Raising a lower bound a few pairs of Majorana operators at a time: 4 electrons in 4 orbitals of the formamidinium ion with its N1–C–N3–H7 dihedral at 180°

The formamidinium ion (CH₅N₂⁺, SMILES NC=[NH2+], with its heavy atoms numbered from the left), with its N1–C–N3–H7 dihedral at 180°. Bond lengths in Å: N1–C, C–N3 1.30. We keep 4 electrons in 4 localized RHF/cc-pVDZ orbitals, and freeze the other 20. Filled in the mean field: 1 = σ(C–N3), 2 = π(N1–C). Empty: 3 = π*(N1–C–N3), 4 = σ*(C–N3).

Let a_p and b_p remove an up and a down electron from orbital p, and E_pq = a_p†a_q + b_p†b_q. Then H = Σ h_pq E_pq + ½ Σ (pq|rs) (E_pq E_rs − δ_qr E_ps) is defined by these rounded integrals, with h_pq = h_qp and (pq|rs) = (qp|rs) = (rs|pq). Any others are set to zero. That can drop small repulsion integrals, apart from their mean field, which we add to h. With that and the rounding, this H is only a model of the active space. Energies are in millihartree.
h11 = −2732, h22 = −1929, h33 = −1717, h44 = −1388, h14 = −46, h23 = 62
(11|11) = 829, (11|22) = 314, (11|33) = 501, (11|44) = 731, (22|22) = 582, (22|33) = 418, (22|44) = 332, (33|33) = 517, (33|44) = 516, (44|44) = 708
(12|12) = 3, (13|13) = 22, (14|14) = 165, (23|23) = 90, (24|24) = 5, (34|34) = 37
(11|14) = −48, (11|23) = −82, (22|14) = 49, (22|23) = 95, (33|14) = 52, (33|23) = −47, (44|14) = −26, (44|23) = −82
(12|13) = −7, (12|24) = 4, (12|34) = −8, (13|24) = −7, (13|34) = 16, (14|23) = −15, (24|34) = −12

Number the spin orbitals so that c_p = a_p and c_(p+4) = b_p. Take the Majorana operators x_j = c_j† + c_j and w_j = c_j† − c_j, the second without its usual factor of i, to keep everything real. They all anticommute, and x_j† = x_j, w_j† = −w_j, x_j² = 1 and w_j² = −1. The occupation of spin orbital j is (1 − x_j w_j)/2. Then H is the average of this sum and its image under the exchange of up and down, j ↔ j + 4:
−4456 + 866.5 x1w1 − 8 x1w4 + 8 w1x4 + 623 x2w2 + 68.5 x2w3 − 68.5 w2x3 + 98 x3w3 − 441.5 x4w4 + 155.5 x1w1x2w2 − 37.5 x1w1x2w3 + 37.5 x1w1w2x3 + 239.5 x1w1x3w3 + 283 x1w1x4w4 + 207.25 x1w1x5w5 − 24 x1w4x5w5 + 24 w1x4x5w5 + 157 x1w1x6w6 − 41 x1w1x6w7 + 41 x1w1w6x7 + 250.5 x1w1x7w7 + 365.5 x1w1x8w8 + 22.5 x1x2w2w4 − 4 x1x2w3w4 + 3.5 x1w2x3w4 + 0.5 x1w2w3x4 + 0.75 x1w2x5w6 − 3.5 x1w3x5w6 − 1.5 x1w2w5x6 + 3.5 w1x3x5w6 + 2 x1w2x6w8 − 2 x1w2w6x8 − 4 x1w2x7w8 + 4 x1w2w7x8 + 18 x1x3w3w4 + 5.5 x1w3x5w7 + 3.5 x1w3w5x6 − 11 x1w3w5x7 − 3.5 x1w3x6w8 + 3.5 x1w3w6x8 + 8 x1w3x7w8 − 8 x1w3w7x8 + 41.25 x1w4x5w8 − 82.5 x1w4w5x8 + 24.5 x1w4x6w6 − 7.5 x1w4x6w7 + 7.5 x1w4w6x7 + 26 x1w4x7w7 − 13 x1w4x8w8 − 22.5 w1x2w2x4 + 0.5 w1x2x3w4 + 3.5 w1x2w3x4 + 0.75 w1x2w5x6 − 3.5 w1x3w5x6 − 2 w1x2x6w8 + 2 w1x2w6x8 + 4 w1x2x7w8 − 4 w1x2w7x8 − 4 w1w2x3x4 − 18 w1x3w3x4 + 5.5 w1x3w5x7 + 3.5 w1x3x6w8 − 3.5 w1x3w6x8 − 8 w1x3x7w8 + 8 w1x3w7x8 + 41.25 w1x4w5x8 − 24.5 w1x4x6w6 + 7.5 w1x4x6w7 − 7.5 w1x4w6x7 − 26 w1x4x7w7 + 13 w1x4x8w8 + 164 x2w2x3w3 + 163.5 x2w2x4w4 + 145.5 x2w2x6w6 + 47.5 x2w3x6w6 − 47.5 w2x3x6w6 + 209 x2w2x7w7 + 166 x2w2x8w8 − 35 x2w3x4w4 + 22.5 x2w3x6w7 − 45 x2w3w6x7 − 23.5 x2w3x7w7 − 41 x2w3x8w8 + 1.25 x2w4x6w8 − 2.5 x2w4w6x8 − 6 x2w4x7w8 + 6 x2w4w7x8 + 35 w2x3x4w4 + 22.5 w2x3w6x7 + 23.5 w2x3x7w7 + 41 w2x3x8w8 + 1.25 w2x4w6x8 + 6 w2x4x7w8 − 6 w2x4w7x8 + 239.5 x3w3x4w4 + 129.25 x3w3x7w7 + 258 x3w3x8w8 + 9.25 x3w4x7w8 − 18.5 x3w4w7x8 + 9.25 w3x4w7x8 + 177 x4w4x8w8

E₀ is the lowest energy of this finite-basis H for N↑ = 2 up and N↓ = 2 down electrons. ⟨H⟩ is linear in the moments, the expectation values of products of Majorana operators. As H is real, we can take the state to be real. Then products that are minus their own adjoint have moment zero, and so do those that change N↑ by an odd number. We also average the state over the exchange, so that images have the same moment. Minimizing ⟨H⟩ over all values of the moments that meet a chosen set of necessary conditions is a semidefinite program, and gives a lower bound (the moment or sum-of-squares hierarchy, or bootstrap).

The conditions that we impose are:
- Box bounds: every moment is within ±1.
- The square O†O has ⟨O†O⟩ ≥ 0 for every real combination O of the operators in a chosen basis, so that their moment matrix ⟨A†B⟩ is positive semidefinite. The basis can hold 1 and any product of two Majorana operators. The matrix has two blocks: mixed, for those that change N↑ by one, and same-spin, for the others. A moment enters the program when it first appears in H or in a condition, so a larger basis can bring new unknowns. So we test a candidate on the known part of its matrix, leaving out the operators whose products with it are new moments.
- Sum rules: ⟨(2N↑ − 4)P⟩ = ⟨(2N↓ − 4)P⟩ = 0 for every operator P that the basis can hold, where 2N↑ = 4 − x1w1 − x2w2 − x3w3 − x4w4 and 2N↓ = 4 − x5w5 − x6w6 − x7w7 − x8w8.

This H is small enough to diagonalize, so we do that first. To make a trial state, we take the main kets of the exact lowest state, and optimize and round their amplitudes. This trial state, which we don't normalize, gives an upper bound. Its kets give the occupations of the spin orbitals, whose creators stand in that order.
ψ = 500|11001100⟩ − 45|10101010⟩ − 31|01010101⟩ − 13|10101100⟩ − 13|11001010⟩ − 5|01100110⟩ − 4|01011010⟩ − 4|10100101⟩ − 3|10010110⟩ − 3|01101001⟩ + 3|00110011⟩
Its energy is U ≈ −6679.909, and its correlation energy, counted from its first ket, is 18.9. By the gap we mean U minus the lower bound, and by a gain or loss a rise or fall of the lower bound. We also use E₀ to judge our progress and decide when to stop.

We start with these operators in the basis:
Block same-spin: all but x1x2, x1x3, x1x4, w1w2, w1w3, w1w4, x2x3, x2x4, w2w3, w2w4, x3x4, w3w4, x5x6, x5x7, x5x8, w5w6, w5w7, w5w8, x6x7, x6x8, w6w7, w6w8, x7x8 and w7w8
The bound is then −6958.8.

At each step we look for single operators or small groups that would rule out the current minimizer, and shortlist them, mainly by cheap estimates that use ψ. We try each candidate by solving again, and keep the one that raises the bound most per operator. Those that we show or work through are picked afterwards: the winner, and a sample that favours large gains and violations. Choices are made before rounding, and ties or very near ties are broken arbitrarily. Gains, losses and computed bounds follow from the rounded gaps, so a very small gain or loss shows as zero. Moments, matrix entries, weights and other diagnostics are each rounded from unrounded values, so they can disagree in the last digits, or show as zero when small. Numbers are computed in floating point unless they are called proved. Proved bounds are rounded outwards, and the windows between them come from the printed numbers, as do percentages. By the minimizer we mean the optimal moments, taken near their analytic centre if they aren't unique.

The dual solution is a certificate: it writes ⟨H⟩ as the bound plus nonnegative terms, such as weighted squares. A term's slack is its value in ψ, so the slacks add up to the gap and show where the bound, or ψ, falls short. In a tight certificate, an operator's square can therefore have a large weight only if the operator nearly annihilates ψ. A certificate's split into squares isn't unique, so squares that we quote in different places can come from different splits. If a square averages to −v at the minimizer, forcing it up to zero should raise the bound by about kv²/2, where k is its stiffness. A new operator often gains more than that, since it allows other squares too. One extra solve gives the stiffness of every square: 1/k = gᵀ(∇²Φ)⁻¹g, where g is the gradient of that average with respect to the independent moments, and Φ = −μ Σ log det is the interior-point solver's barrier, summed over the blocks and scalar inequalities, at the central path's point with μ = gap/200.

Step 1. The gap is 278.9. We try 30 candidates, and show 10.
Terms with most slack, taking at most one from each block: the square of x1w4 − w1x4 + x5w8 − w5x8 + … with weight 20 has 147.
(a) The minimizer has ⟨x1w3w5x7⟩ = 0.99 (0.02 in ψ; coefficient −11 in ⟨H⟩, counting every term with this moment) and ⟨x1w1⟩ = −1.00. For O = x3x5 + 0.7 w1w7 + 0.7 x3w5,
⟨O†O⟩ = 1.98 − 1.4⟨x1w3w5x7⟩ + 1.4⟨x1w1⟩ = 1.98 − 1.39 − 1.40 = −0.81, against 0.56 in ψ.
Adding w1w7, x3x5 and x3w5 would give the enlarged matrix the lowest eigenvalue −0.41, whose eigenvector's square has stiffness 110, which suggests a gain of 9.2. They gain 11.7. The new minimizer satisfies this square mainly by moving ⟨x1w3w5x7⟩ from 0.99 to 0.02.
(b) The minimizer has ⟨x1w4x5w8⟩ = −1.00 (−0.12 in ψ; coefficient 41.25 in ⟨H⟩) and ⟨x4w4⟩ = 1.00. For O = x1w4 − 0.7 x1x4 + 0.7 x5w8,
⟨O†O⟩ = 1.98 − 1.4⟨x4w4⟩ + 1.4⟨x1w4x5w8⟩ = 1.98 − 1.40 − 1.40 = −0.82, against 0.42 in ψ.
Adding x1x4 would give eigenvalue −0.68 and stiffness 1800, so we expect 416, except that a gain can't exceed the gap. It gains 154.2.
Gains from other candidates: w1w4 → 154.2; x2x4 → 7.5; w2w4 → 7.5; x5x6 → 0.2; x5x8 → 154.2; w5w8 → 154.2; x1x7, w1x7 and w3w5 → 11.7; x1x7, w3x5 and w3w5 → 11.7.
We keep x1x4. To see why x1x4 and x1w4 go together, note that x1x4|11001100⟩ = x1w4|11001100⟩. So this ket of ψ is annihilated by x1x4 − x1w4. Its square averages to 0.016 in ψ, against 1.0 for x1x4 alone. The new certificate has x1x4 in the square of x1x4 − 0.54 x1w4 + 0.47 w1x4 + 0.07 w5x8 + …, with weight 613.

Step 2. The gap is 124.7. We try 26 candidates, and show 9.
Terms with most slack: the square of x2w2 + x6w6 + 0.53 x2w3 + 1 + … with weight 41 has 88.
(a) The minimizer has ⟨x2w3x6w7⟩ = −0.92 (−0.18 in ψ; coefficient 22.5 in ⟨H⟩) and ⟨x3w3⟩ = 0.98. For O = x2w3 − 0.7 x2x3 + 0.7 x6w7,
⟨O†O⟩ = 1.98 − 1.4⟨x3w3⟩ + 1.4⟨x2w3x6w7⟩ = 1.98 − 1.37 − 1.29 = −0.68, against 0.36 in ψ.
Adding x2x3 would bring in the new moment ⟨x1x2x3x4⟩, and give eigenvalue −0.68 and stiffness 1400, so we expect 324, except that a gain can't exceed the gap. It gains 90.0.
(b) The minimizer has ⟨x1w3w5x7⟩ = 0.99 (0.02 in ψ; coefficient −11 in ⟨H⟩), ⟨x2w2⟩ = −0.98, ⟨x2w3⟩ = 0.20 and ⟨w1x3x5w6⟩ = 0.09. For O = x5w7 − 0.9 w1x3 − 0.9 x5x6 − 0.8 x5w6,
⟨O†O⟩ = 3.26 − 1.8⟨x1w3w5x7⟩ − 1.8⟨x2w3⟩ + 1.44⟨w1x3x5w6⟩ + 1.44⟨x2w2⟩ = 3.260 − 1.782 − 0.360 + 0.130 − 1.411 = −0.163, against 1.7 in ψ.
Adding x5x6 would bring in the new moment ⟨x1x4x5x6⟩, and give eigenvalue −0.081 and stiffness 22, so we expect 0.1. It gains 0.2.
Gains from other candidates: x1x3 → 19.3; w2w3 → 90.0; w2w4 → 7.4; x3x4 → 0.1; x6x7 → 90.0; w6w7 → 90.0; x1w7, w1w7 and x3x5 → 9.6.
We keep x2x3. Note that x2x3|11001100⟩ = −w2x3|11001100⟩. So this ket of ψ is annihilated by x2x3 + w2x3. Its square averages to 0.035 in ψ, against 1.0 for x2x3 alone. The new certificate has x2x3 in the square of x2x3 + 0.53 w2x3 − 0.51 x2w2 − 0.68 + …, with weight 141.

Step 3. The gap is 34.7. We try 24 candidates, and show 6.
Terms with most slack: the square of x1w3 − w1x3 + x5w7 − w5x7 + … with weight 2.7 has 24.
The off-diagonal moments that lower the minimizer's energy most, relative to ψ, are ⟨x1w3w5x7⟩ = 0.96 (0.02 in ψ; coefficient −11 in ⟨H⟩), ⟨x2w3w6x7⟩ = 0.31 (0.18 in ψ; coefficient −45 in ⟨H⟩) and ⟨x1w3x5w7⟩ = −0.94 (−0.02 in ψ; coefficient 5.5 in ⟨H⟩).
The minimizer has ⟨x1w3w5x7⟩ = 0.96 (0.02 in ψ; coefficient −11 in ⟨H⟩) and ⟨x1w1⟩ = −0.99. For O = x3x5 + 0.7 w1w7 + 0.7 x3w5,
⟨O†O⟩ = 1.98 − 1.4⟨x1w3w5x7⟩ + 1.4⟨x1w1⟩ = 1.98 − 1.34 − 1.39 = −0.75, against 0.56 in ψ.
Adding w1w7, x3x5 and x3w5 would give eigenvalue −0.38 and stiffness 200, so we expect 14. They gain 8.9.
Other candidates:
add | lowest eigenvector of the enlarged matrix | eigenvalue −v | eigenvector's square in ψ | k | kv²/2 | gain
x1x3 | 0.6 x1x3 + 0.5 w1x3 − 0.5 x1w3 − 0.4 x5w7 + … | −0.65 | 0.62 | 110 | 23 | 17.8
w1w3 | 0.6 w1w3 + 0.5 x1w3 − 0.5 w1x3 − 0.4 w5x7 + … | −0.65 | 0.62 | 110 | 23 | 17.8
w1w4 | 0.6 w1w4 + 0.6 x2x3 − 0.3 x2w3 + 0.3 w2x3 + … | −0.018 | 0.0060 | 30 | <0.1 | 0.0
w2w4 | 0.6 w2w4 − 0.5 w2x4 + 0.4 x2w4 + 0.3 x6w8 + … | −0.55 | 0.53 | 3.4 | 0.5 | 4.6
x5x7 | 0.6 x5x7 + 0.5 w5x7 − 0.5 x5w7 − 0.4 x1w3 + … | −0.65 | 0.62 | 110 | 23 | 17.8
We keep x1x3. Note that x1x3|11001100⟩ = −w1x3|11001100⟩. So this ket of ψ is annihilated by x1x3 + w1x3. Its square averages to 0.016 in ψ, against 1.0 for x1x3 alone. The new certificate has x1x3 in the square of x1x3 + 0.88 w1x3 − 0.14 x1w3 − 0.13 x5w7 + …, with weight 68.

Step 4. The gap is 16.86. We try 22 candidates, and show 10.
Terms with most slack: the square of x2x3 − 0.68 x2w2 − 0.64 x6w6 − 0.87 + … with weight 119 has 6.7.
Off the diagonal, the energy is lowered most by ⟨x2w3w6x7⟩ = 0.32 (0.18 in ψ; coefficient −45 in ⟨H⟩), ⟨x2w3x6w7⟩ = −0.32 (−0.18 in ψ; coefficient 22.5 in ⟨H⟩), ⟨w2x3w6x7⟩ = −0.32 (−0.18 in ψ; coefficient 22.5 in ⟨H⟩) and ⟨x2w4w6x8⟩ = 0.93 (0.00 in ψ; coefficient −2.5 in ⟨H⟩).
The minimizer has ⟨x1x2x3x4⟩ = 0.017 (0.002 in ψ; coefficient 0 in ⟨H⟩), ⟨x1w2w3x4⟩ = 0.010 (−0.003 in ψ; coefficient 0.5 in ⟨H⟩), ⟨x1w1⟩ = −0.989 and ⟨x2w2x3w3⟩ = −1. For O = x2x3 + w2w3 + 0.7 x1x4 + 0.7 w1x4,
⟨O†O⟩ = 2.98 + 2⟨x2w2x3w3⟩ − 1.4⟨x1x2x3x4⟩ − 1.4⟨x1w2w3x4⟩ + 0.98⟨x1w1⟩ = 2.980 − 2.000 − 0.024 − 0.014 − 0.969 = −0.027, against 0.0089 in ψ.
Adding w2w3 would give eigenvalue −0.018 and stiffness 110, so we expect 0.02. It gains 0.01.
Other candidates:
add | eigenvector | −v | in ψ | k | kv²/2 | gain
x1x2 | 0.6 w1x2 + 0.5 x1x2 − 0.4 x5w7 − 0.3 w5x7 + … | −0.026 | 0.10 | 12 | <0.01 | 0.01
w1w2 | 0.6 x1w2 + 0.5 w1w2 − 0.4 x5w7 − 0.4 w5x7 + … | −0.024 | 0.057 | 30 | 0.01 | 0.02
x2x4 | 0.6 x2x4 − 0.5 x2w4 + 0.4 w2x4 + 0.3 w6x8 + … | −0.59 | 0.59 | 4.0 | 0.70 | 4.65
w2w4 | 0.6 w2w4 − 0.5 w2x4 + 0.4 x2w4 − 0.3 w6x8 + … | −0.59 | 0.59 | 3.9 | 0.68 | 4.66
x6x8 | 0.6 x6x8 − 0.5 x6w8 + 0.4 w6x8 + 0.3 w2x4 + … | −0.59 | 0.59 | 3.9 | 0.68 | 4.14
w6w8 | 0.6 w6w8 − 0.5 w6x8 + 0.4 x6w8 − 0.3 w2x4 + … | −0.59 | 0.59 | 3.9 | 0.68 | 4.16
x2x8, x4w6, w4w6 | 0.7 w4w6 − 0.5 x4w6 + 0.5 x2x8 | −0.35 | 0.28 | 11 | 0.67 | 0.67
w2x6, x4x8, x4w8 | 0.7 x4w8 − 0.5 x4x8 + 0.5 w2x6 | −0.35 | 0.28 | 11 | 0.67 | 0.67
w2x8, w2w8, x4x6 | 0.7 w2w8 − 0.5 w2x8 + 0.5 x4x6 | −0.35 | 0.28 | 11 | 0.67 | 0.67
We keep w2w4. Note that w2w4|11001100⟩ = w2x4|11001100⟩. So this ket of ψ is annihilated by w2w4 − w2x4. Its square averages to 0.016 in ψ, against 1.0 for w2w4 alone. The new certificate has w2w4 in the square of x1x3 + 0.88 w1x3 + 0.76 w2w4 − 0.66 w2x4 + …, with weight 29.

Step 5. The gap is 12.20. We try 17 candidates, and show 4.
Terms with most slack: the square of x2x3 − 0.68 x2w2 − 0.66 x6w6 − 0.91 + … with weight 114 has 6.9.
Off the diagonal, the energy is lowered most by ⟨x2w3w6x7⟩ = 0.33 (0.18 in ψ; coefficient −45 in ⟨H⟩), ⟨x2w3x6w7⟩ = −0.33 (−0.18 in ψ; coefficient 22.5 in ⟨H⟩) and ⟨w2x3w6x7⟩ = −0.33 (−0.18 in ψ; coefficient 22.5 in ⟨H⟩).
Gains from some candidates: w1w3 → 0.34; w5w7 → 0.33; w7w8 → 0.02; x1x5, w1x5 and w3w7 → 0.15.
A larger group can help where its members can't. So when progress is slow, we may also add many of a block's operators at once, and repeatedly drop those that the certificate needs least. Of the groups along the way that are small enough for one step (never over 14) and keep over 15% of the gain that the pruning starts with, we take the one that gains most per operator. Blocks that lack fewer than four operators are left out. A dash means that the operators added gain too little to be worth pruning, or that pruning left no such group. In block mixed the pruning starts from only 40 of the missing operators.
block | missing operators | gain from all | group left by pruning | its gain | per operator
same-spin | 20 | 1.22 | w1w3, x3x4, w3w4 | 0.89 | 0.30
mixed | 64 | 11.33 | x2x6, x2w7, w2x6, w2w6, w2w7, x3w7 | 7.67 | 1.28
We keep x2x6, x2w7, w2x6, w2w6, w2w7 and x3w7.

Step 6. The gap is 4.53. We try 30 candidates, and show 7.
Terms with most slack: the square of x1x3 + 0.78 w1x3 + 0.39 w2w4 − 0.33 w2x4 + … with weight 68 has 2.3.
Off the diagonal, the energy is lowered most by ⟨x1w4w5x8⟩ = 0.147 (0.123 in ψ; coefficient −82.5 in ⟨H⟩), ⟨x1w3w5x7⟩ = 0.13 (0.02 in ψ; coefficient −11 in ⟨H⟩), ⟨x1w4x5w8⟩ = −0.147 (−0.123 in ψ; coefficient 41.25 in ⟨H⟩) and ⟨w1x4w5x8⟩ = −0.147 (−0.123 in ψ; coefficient 41.25 in ⟨H⟩).
add | eigenvector | −v | in ψ | k | kv²/2 | gain
x1x2 | 0.6 x1x2 − 0.4 x5w7 − 0.4 w5x7 + 0.4 w1x2 + … | −0.061 | 0.027 | 4.5 | 0.01 | 0.01
w1w2 | 0.6 w1w2 − 0.4 x5w7 − 0.4 w5x7 + 0.3 x1w2 + … | −0.060 | 0.027 | 4.6 | 0.01 | 0.01
w1w3 | 0.7 x1w3 + 0.5 w1w3 + 0.3 x5w7 − 0.3 x1x3 + … | −0.012 | 0.022 | 300 | 0.02 | 0.19
x2x4 | 0.6 x2w4 − 0.5 x2x4 − 0.3 w5x6 + 0.3 x5w6 + … | −0.010 | 0.020 | 350 | 0.02 | 0.25
w1w5, x3x7 | 0.7 x3w7 − 0.7 x3x7 + 0.1 w2x6 − 0.1 w1w5 + … | −0.0070 | 0.0089 | 16000 | 0.39 | 0.35
x4x8 | 0.7 w2x6 + 0.7 w2w6 + 0.1 x3w7 + 0.09 x4x8 + … | −0.0082 | 0.0092 | 7400 | 0.25 | 0.19
w4w8 | 0.7 w2x6 + 0.7 x2x6 + 0.1 x3w7 + 0.1 w4w8 + … | −0.0065 | 0.011 | 2200 | 0.05 | 0.05
We keep x2x4. Note that x2x4|11001100⟩ = −w2x4|11001100⟩. So this ket of ψ is annihilated by x2x4 + w2x4. Its square averages to 0.035 in ψ, against 1.0 for x2x4 alone. The new certificate has x2x4 in the square of x1x3 + 0.85 w1x3 − 0.47 w2x4 − 0.38 x2x4 + …, with weight 46.

Step 7. The gap is 4.28. We try 30 candidates, and show 4.
Gains from some candidates: w3w4 → 0.01; x5x6 → 0.01; w1w5, x3x6 and x3x7 → 0.60; w1w5, x3w6 and x3x7 → 0.59.
We again add many operators at once and prune them. In block mixed the pruning starts from only 40 of the missing operators.
block | missing operators | gain from all | group left by pruning | its gain | per operator
same-spin | 19 | 0.30 | – | – | –
mixed | 58 | 3.41 | x1x5, w1x5, w4w8 | 1.20 | 0.40
We keep x1x5, w1x5 and w4w8.

Step 8. The gap is 3.08. We try 30 candidates, and show 7.
Terms with most slack: the square of x1x3 − 0.74 x2x4 + 0.73 w1x3 − 0.73 w2x4 + … with weight 17 has 1.1; the square of x1x5 + 0.99 w1x5 + 0.23 w2x6 + 0.14 w4w8 + … with weight 169 has 0.22.
(a) The minimizer has ⟨x1w2w7x8⟩ = 0.81 (0.00 in ψ; coefficient 4 in ⟨H⟩) and ⟨x4w4⟩ = 0.99. For O = w7x8 − 0.8 w7w8 − 0.6 x1w2,
⟨O†O⟩ = 2 − 1.6⟨x4w4⟩ − 1.2⟨x1w2w7x8⟩ = 2.00 − 1.58 − 0.97 = −0.55, against 0.41 in ψ.
Adding w7w8 would bring in 4 new moments, and give eigenvalue −0.48 and stiffness 0.11, so we expect 0.01. It gains 0.00. The new minimizer satisfies this square mainly by moving ⟨x1w2w7x8⟩ from 0.81 to 0.01.
(b) The minimizer has ⟨x1w1x5w5⟩ = 0.960 (1.00 in ψ), ⟨x1w1⟩ = −0.989 and ⟨x1w4x5w8⟩ = −0.14. For O = x1x5 + 0.5 x1w5 + 0.5 w1x5 + 0.1 w4w8,
⟨O†O⟩ = 1.51 + 2⟨x1w1⟩ + 0.2⟨x1w4x5w8⟩ + 0.5⟨x1w1x5w5⟩ = 1.5100 − 1.9780 − 0.0280 + 0.4800 = −0.0160, against 0.0012 in ψ.
Adding x1w5 would bring in the new moments ⟨w1w3x5x6⟩ and ⟨w1w3x5x7⟩, and give eigenvalue −0.016 and stiffness 28, so we expect less than 0.01. It gains 0.58.
Gains from other candidates: x1x2 → 0.01; w1w3 → 0.12; w1w4 → 0.16; x3x4 → 0.00; w5w7 → 0.07.
We keep x1w5. The new certificate has x1w5 in the square of x1x5 + 0.5 x1w5 + 0.49 w1x5 + 0.13 w4w8 + …, with weight 55.

Step 9. The gap is 2.503. We try 30 candidates, and show 9.
(a) The minimizer has ⟨x1w2w7x8⟩ = 0.82 (0.00 in ψ; coefficient 4 in ⟨H⟩) and ⟨x4w4⟩ = 0.99. For O = w7x8 − 0.8 w7w8 − 0.6 x1w2,
⟨O†O⟩ = 2 − 1.6⟨x4w4⟩ − 1.2⟨x1w2w7x8⟩ = 2.00 − 1.58 − 0.98 = −0.56, against 0.41 in ψ.
Adding w7w8 would bring in 4 new moments, and give eigenvalue −0.43 and stiffness 0.14, so we expect 0.013. It gains 0.008. The new minimizer satisfies this square mainly by moving ⟨x1w2w7x8⟩ from 0.82 to 0.00.
(b) The minimizer has ⟨w1w3x5x7⟩ = −0.04 (0.02 in ψ; coefficient 0 in ⟨H⟩), ⟨x1w3x5w7⟩ = −0.07 (−0.02 in ψ; coefficient 5.5 in ⟨H⟩), ⟨x1w1⟩ = −0.99 and ⟨x3w3⟩ = 0.98. For O = x1x5 + x1w5 − 0.9 x3w7 + 0.9 w3w7,
⟨O†O⟩ = 3.62 + 2⟨x1w1⟩ + 1.8⟨x1w3x5w7⟩ + 1.8⟨w1w3x5x7⟩ − 1.62⟨x3w3⟩ = 3.620 − 1.980 − 0.126 − 0.072 − 1.588 = −0.146, against 0.045 in ψ.
Adding w3w7 would bring in the new moments ⟨w2w3w6w7⟩ and ⟨w3w4w7w8⟩, and give eigenvalue −0.056 and stiffness 290, so we expect 0.45. It gains 0.163.
Gains from other candidates: x1x2 → 0.013; x3x4 → 0.004; w5w7 → 0.162; x7x8 → 0.003; x1w8 and w2x7 → 0.021; x4w8 → 0.018; w4x8 → 0.013.
We keep w3w7.

Step 10. The gap is 2.340. We try 32 candidates, and show 7.
Gains from some candidates: w1w2 → 0.009; x3x4 → 0.004; w6w8 → 0.008; w7w8 → 0.011; x1x8 → 0.000; x3w6, w3w6 and x4x5 → 0.296; x4w8 → 0.018.
We again add many operators at once and prune them. In block mixed the pruning starts from only 40 of the missing operators.
block | missing operators | gain from all | group left by pruning | its gain | per operator
same-spin | 19 | 0.233 | – | – | –
mixed | 53 | 1.473 | w1w8, x2w6, x4x5, w4x5 | 0.718 | 0.180
We keep w1w8, x2w6, x4x5 and w4x5.

With 20 operators added, the bound is −6681.531 and the gap is 1.622. We stop here to keep the program small.

Gains from completing one block: same-spin → 0.265; mixed → 0.755.
Putting every allowed operator into the basis would leave a gap of 0.638.

The sum-of-squares certificate for the conditions that we chose, rounded to rational numbers and verified in exact arithmetic, proves E₀ ≥ −6681.531. These are some of its main squares:
weight | operator | slack
266 | x1x4 − 0.55 x1w4 + 0.46 w1x4 + 0.18 w5x8 + … | 0.20
235 | x1x5 + 0.5 x1w5 + 0.49 w1x5 + 0.13 w4w8 + … | 0.13
139 | x4x5 − 0.99 w4x5 + 0.13 w1w8 − 0.03 w1x5 + … | 0.14
106 | x2x6 + 0.73 w2x6 + 0.44 x2w6 + 0.21 w2w7 + … | 0.07
90 | w2x3 + 0.81 x2x3 − 0.61 x3w3 − 0.53 x6w6 + … | 0.08
34 | x3w7 − 0.97 w3w7 + 0.46 w2x6 − 0.19 x2w6 + … | 0.04

With the trial state, we have proved −6681.531 ≤ E₀ ≤ −6679.908, a window of 1.623, or 8.6% of ψ's correlation energy. Our earlier diagonalization gave E₀ ≈ −6679.948, so the lower bound is off by 1.583 and the upper by 0.040.